Free energy of the spin-½ Ising ferromagnet in a tilted field on the rutile net with two types of bond at T = 4

The infinite rutile net has sites A to F in each cell (x,y,z). With a bare letter meaning cell 0, the bonds of type 1 are the translates of A–D, A–D(0,0,−1), A–E, A–E(0,0,−1), B–F, B–F(0,0,−1), C–F and C–F(0,0,−1); those of type 2 are the translates of A–B(1,0,0), A–C(0,−1,0), D–F(1,−1,0) and E–F. Each site has Pauli matrices X, Y, Z, and H is the sum of −ZᵢZⱼ over bonds of type 1, −2 ZᵢZⱼ over bonds of type 2 and −2 Xᵢ − 2 Zᵢ over sites. Bound f = −T ln tr e^(−H/T) per site.

Bounds are rounded outwards (lower ones down, upper ones up). Gaps and their scale Δ come from the printed numbers, and Δ is rounded up.

Cover the lattice with copies of a tile of N sites. The product of their Gibbs states gives Nf ≤ −T ln tr e^(−H_tile/T) + ⟨cut bonds⟩ (Gibbs–Bogoliubov). For a lower bound, put bonds related by H's symmetries in one class, and divide each coupling in the tile by the share of its class that the tiles keep. H is then the mean of that tiling's symmetric images, and as f is concave in H, Nf is at least the scaled tile's free energy.

The tile 1 = C(0,−1,0), 2 = A, 3 = E, 4 = F, 5 = B(1,0,0), 6 = D(−1,1,0) has the trace e^(5.87) + e^(3.80) + e^(3.77) + e^(3.71) + e^(3.42) + … ≈ 651.83, and the cut bonds add −3.2614, so f ≤ −4.8634. Scaling 2–3 by 8 makes the trace e^(7.52) + e^(5.42) + e^(5.30) + e^(5.30) + e^(4.67) + … ≈ 2843, so f ≥ −5.3018.

Now order the sites by z, then y, then x, then letter. Give each a shield, a few earlier sites, and let h be its bonds to earlier sites plus its field. By strong subadditivity, f is at least the mean over sites of ⟨h⟩ − T[S(site and shield) − S(shield)]. Each term alone is at least −T ln λmax(R), where R is e^(−h/T) traced over the site.
A has the earlier neighbours C(0,−1,0), E(0,0,−1), D(0,0,−1), and R has eigenvalues 2.255 (×2), 2.521 (×3), 3.386 (×2), 5.066.
B has the earlier neighbours A(−1,0,0), F(0,0,−1), and R has eigenvalues 2.321 (×2), 2.869, 4.103. Its shield then grows by A.
C has the earlier neighbour F(0,0,−1), and R has eigenvalues 2.321, 2.869. Its shield then grows by D(0,1,−1), E(0,1,−1).
D has the earlier neighbours A, F(1,−1,0), and R has eigenvalues 2.321 (×2), 2.869, 4.103. Its shield then grows by F(0,−1,0).
E has the earlier neighbour A, and R has eigenvalues 2.321, 2.869. Its shield then grows by C, B.
F has the earlier neighbours E, C, B, and R has eigenvalues 2.255 (×2), 2.521 (×3), 3.386 (×2), 5.066.
So −(2/3) ln(5.066 × 4.103 × 2.869 × 4.103 × 2.869 × 5.066) gives f ≥ −5.46. The Markov entropy decomposition instead minimizes that mean over density matrices that agree wherever their images under H's symmetries overlap, with shields grown to k sites. Its gap to the best tiling's f ≤ −4.8634 is given relative to Δ = 2.33, the most that the best lower bound lets f lie below −T ln 2.
k | unknown averages | f ≥ | gap/Δ | time
1 | 104 | −5.1130 | 11% | 0.3 s
2 | 123 | −5.1011 | 10% | 0.2 s
3 | 248 | −5.0993 | 10% | 0.5 s

These are some uncertified averages in the density matrices that attain those bounds.
average | k = 1 | k = 2 | k = 3
⟨ZZ⟩ on A, D | 0.800 | 0.803 | 0.804
⟨ZZ⟩ on A, B(1,0,0) | 0.803 | 0.808 | 0.809
⟨X⟩ on A | 0.223 | 0.222 | 0.222
⟨Z⟩ on A | 0.906 | 0.922 | 0.927
⟨X⟩ on B | 0.299 | 0.300 | 0.300
⟨Z⟩ on B | 0.827 | 0.840 | 0.843
⟨ZZ⟩ on C(0,−1,0), E(0,0,−1) | 0.906 | 0.735 | 0.720
⟨ZZ⟩ on E(0,0,−1), D(0,0,−1) | 0.909 | 0.908 | 0.910
⟨ZZ⟩ on A(−1,0,0), F(0,0,−1) | 0.946 | 0.942 | 0.938

For comparison, the high-temperature series −T ln 2 − 6T⁻¹ − (32/3)T⁻² − (110/3)T⁻³ is no bound. It is set beside the bounds on f here.
T | k = 3 ≥ | tiles ≤ | series
16 | −11.558 | −11.477 | −11.516
8 | −6.604 | −6.438 | −6.533
4 | −5.100 | −4.863 | −5.512
2 | −4.956 | −4.864 | −11.636
1 | −4.953 | −4.891 | −54.026